Barta bounds for the odd (1,1) level of charges 1 and 1 in a plane at R = 6

An electron in ℝ² has H = −½Δ − 1/r_A − 1/r_B in atomic units, with A and B fixed 6 apart. With ξ = (r_A+r_B)/6 and η = (r_B−r_A)/6, the odd (1,1) state is y f(ξ)g(η), y being the coordinate across the axis, where f has one node and g has one node. We enclose its energy E without any integral.

Bounds are rounded outwards (lower ones down, upper ones up). Gaps come from the printed bounds.

For E = −(1/18)p², 2r_Ar_B(H−E) acts on fg as the sum of
X = −(ξ²−1)∂² − 3ξ∂ + p²(ξ²−1) − 12ξ and Y = −(1−η²)∂² + 3η∂ + p²(1−η²).
X's second eigenvalue α and Y's second β grow with p and cancel at this level, so α + β ≥ 0 at some p proves E ≥ −(1/18)p². Barta's inequality, applied between the nodes, keeps them within the ranges of Xf/f and Yg/g for trial functions with the right numbers of nodes. These ratios have poles unless Xf and Yg vanish at the nodes.

From below, take p = 1.725, t = (ξ−1)/(ξ+1) in [0,1), and f = (ξ+1)^(1.98) e^(−1.725ξ)h(t). Then Xf/f has the term (3.45×3.48 − 12)ξ ≥ 0.006, and the rest is −9.801 − 4.9104t − [t(1−t)²h″ + (1.5 − 4.94t − 3.46t²)h′]/h. Put h = (t−0.264)exp(∫v dt) with v ≈ 0.1584, which makes Xf vanish at 0.264. That makes the rest
−4.3568 − 0.1429t + 0.2815t² − 0.0251t³,
whose turning and end values are −4.3568 at t = 0, −4.3754 at 0.26 and −4.2434 at 1. Adding the ξ term's 0.006, α ≥ −4.370.
Put g = ηexp(∫v dη) with v = 0.49η. Then Yg/g = 2.9756 − 2.9756η² − (1−η²)(0.49 + 0.2401η²) + 3η(0.49η) − (−2.02 − 0.98η²), the last bracket coming from differentiating the factor η. That is
4.5056 − 0.2757η² + 0.2401η⁴,
whose turning and end values are 4.5056 at η = 0, 4.4265 at ±0.76 and 4.4700 at ±1. So β ≥ 4.426, α + β ≥ 0.056, and E ≥ −(1/18)(1.725)² ≥ −0.1654. Here and below, coefficients are shown rounded, but each step and value uses the exact ones.

From above, take p = 1.712, and f = (ξ+1)^(2.004) e^(−1.712ξ)h(t). Then Xf/f has the term (3.424×3.504 − 12)ξ ≤ −0.002304, and the rest is −9.8677 − 5.0180t − [t(1−t)²h″ + (1.5 − 4.84t − 3.508t²)h′]/h. Put h = (t−0.2673)exp(∫v dt) with v ≈ 0.1546, which makes Xf vanish at 0.2673. That makes the rest
−4.4880 − 0.2497t + 0.2810t² − 0.0239t³,
whose turning and end values are −4.4880 at t = 0, −4.5457 at 0.47 and −4.4806 at 1. Adding the ξ term's −0.002304, α ≤ −4.482.
Put g = ηexp(∫v dη) with v = 0.488η. Then Yg/g = 2.9309 − 2.9309η² − (1−η²)(0.488 + 0.2381η²) + 3η(0.488η) − (−2.024 − 0.976η²)
= 4.4669 − 0.2411η² + 0.2381η⁴,
whose turning and end values are 4.4669 at η = 0, 4.4059 at ±0.71 and 4.4640 at ±1. So β ≤ 4.467, α + β ≤ −0.015, and E ≤ −(1/18)(1.712)² ≤ −0.1628.

At p = 1.725, α's floor −4.370 becomes −6.00 with the node 0.264 at 0.254 and −4.91 with the node 0.264 at 0.274. At p = 1.725, β's floor 4.426 becomes 3.00 without the coefficient 0.49. Without (ξ+1)^(1.98), Xf/f would fall like −6.825ξ and give no bound.

Tuning p, the nodes and the polynomials in the two exponents, of the listed degrees in t and η, gives these bounds on E. It starts from a fit to the finite-difference results below. The slack is how far the floors lie under α and β at the true p.
degrees | lower | upper | gap/(−E) | slack under α, β | time
1, 0 | −0.186 | −0.147 | 24% | 0.01, 1 | 40 ms
1, 2 | −0.1646 | −0.1631 | 0.91% | 0.01, 0.01 | 50 ms
2, 4 | −0.164210 | −0.164174 | 0.022% | 0.001, 0.0006 | 50 ms
2, 6 | −0.164202 | −0.164183 | 0.012% | 0.001, 1×10⁻⁵ | 50 ms
3, 8 | −0.16418771 | −0.16418719 | 0.00032% | 5×10⁻⁶, <10⁻⁶ | 60 ms
4, 12 | −0.164187637 | −0.164187627 | 6.1×10⁻⁶% | <10⁻⁶, <10⁻⁶ | 0.1 s

Finite differences, uncertified, give E ≈ −0.164188 and α = −β ≈ −4.432, with f vanishing at t ≈ 0.266.